Quantum bond vibrations in a C₁₇H₁₃ skeleton with three six-membered rings

In a Su–Schrieffer–Heeger model without Coulomb terms, 17 π electrons in all, each of spin ½, move on 17 carbon atoms, bonded along 1–2–3–4–5–6–7–8–9–10–11–12–13–8, 2–17–16–15–14–3, 4–9. The one-electron matrix h has −t on each of the 19 bonds, and each t is the coordinate of its own untruncated oscillator, with the potential (t − 1)²/κ and the quantum ω. In units of an unstrained bond's hopping, κ = 0.8 and ω = 0.1. Enclose the ground energy E, counted from the free oscillators' zero-point energy.

Bounds are rounded outwards (lower ones down, upper ones up), and both terms of a bond's energy are rounded so as to lower it. The tables' gaps come from the printed numbers.

At t = 1, det(x + h) = x(x − 1)²(x + 1)²(x² − 2)(x¹⁰ − 15x⁸ + 80x⁶ − 182x⁴ + 164x² − 37). The occupied Hückel levels are −2.431, −2.120, −1.643, −1.414, −1.250, −1.000, −1.000, −0.574, 0, the last singly, which before rounding give −22.867. A Lewis structure that doubles 2–17, 3–14, 4–5, 6–7, 8–13, 9–10, 11–12, 15–16, at t = 1.8, gives E ≤ −8·2.8 = −22.4.

At any geometry the electrons' energy is at least −tr|X|, with X = h − μ, and tr|X| ≤ tr(A + XA⁻¹X)/2 for every matrix A > 0. That is quadratic in the t's, so H lies above a set of softened harmonic oscillators. For μ = 0 and a diagonal A, each atom adds −A/2. A bond gains −ct², with c the mean of 1/A on its two atoms, and its ground energy is −c/(1 − κc) + (ω/2)(√(1 − κc) − 1).
A = 2.3, as in McClelland's bound, gives E ≥ −17·1.15 − 19(0.6667 + 0.0097) = −32.4016. Better, take A = 1.7 on the one atom with one bond, 2.2 on the eleven atoms with two bonds and 2.6 on the five atoms with three bonds:
one bond of type 1–3: c = 215/442, 1 − κc = 135/221, energy −0.7963 − 0.011
eight bonds of type 2–2: c = 5/11, 1 − κc = 7/11, energy −0.7143 − 0.0102
six bonds of type 2–3: c = 60/143, 1 − κc = 95/143, energy −0.6316 − 0.0093
four bonds of type 3–3: c = 5/13, 1 − κc = 9/13, energy −0.5556 − 0.0084
So E ≥ −(1·1.7 + 11·2.2 + 5·2.6)/2 − 1·0.8073 − 8·0.7245 − 6·0.6409 − 4·0.564 = −32.1547.

From above, relaxing the bonds to t = 1 + κp, with p the bond order, moves the levels to −3.52, −3.13, −2.50, −2.09, −1.88, −1.55, −1.46, −0.95, 0, at an elastic cost of 5.661. From the unrounded levels, that determinant gives E ≤ −28.504, and mixing in states with one phonon and one electron–hole pair gives E ≤ −28.572 (20 ms). The tables give upper minus lower bound relative to the upper bound's gain over Hückel, here 5.705. The choice A = |X|, with μ at the Fermi level, makes the inequality exact at one geometry, but here μ lies on the half-filled level, so |X| is singular. The first two rows are worked above, and the last bound is a separate certificate with a full matrix A.
A | E ≥ | gap
a number | −32.4016 | 67%
by number of bonds | −32.1547 | 63%
optimized (40 ms) | −28.998 | 7.5%

The optimized A leaves frequencies of 0.13 to 0.83 times ω. Against the determinant it loses 0.494, 39% of that in the potential's minimum and 61% in zero-point energy, while the phonon admixture gains 0.068. Uncertified:
bonds | relaxed t | mean t in the lower bound
1–2 | 1.58 | 1.56
2–3 | 1.36 | 1.36
2–17 | 1.38 | 1.38
3–4 | 1.33 | 1.32
3–14 | 1.50 | 1.50
4–5 | 1.53 | 1.53
4–9 | 1.39 | 1.39
5–6 | 1.48 | 1.48
6–7 | 1.58 | 1.58
7–8 | 1.43 | 1.42
8–9, 9–10 | 1.44 | 1.44
8–13 | 1.43 | 1.43
10–11 | 1.59 | 1.59
11–12 | 1.46 | 1.46
12–13, 16–17 | 1.60 | 1.59
14–15 | 1.55 | 1.54
15–16 | 1.46 | 1.47

one change | range of relaxed t | E ≥, optimized A | E ≤ | gap
ω = 0.03 | as above | −28.786 | −28.525 | 4.6%
ω = 0.3 | as above | −29.568 | −28.690 | 15%
ω = 0.5 | as above | −30.095 | −28.790 | 22%
ω = 1 | as above | −31.309 | −28.988 | 38%
κ = 0.1 | 1.04 to 1.07 | −23.674 | −23.581 | 13%
κ = 0.2 | 1.09 to 1.15 | −24.444 | −24.294 | 11%
κ = 0.3 | 1.13 to 1.22 | −25.206 | −25.008 | 9.2%
κ = 1.2 | 1.48 to 1.93 | −32.032 | −31.429 | 7.0%
κ = 1.5 | 1.59 to 2.18 | −34.314 | −33.577 | 6.9%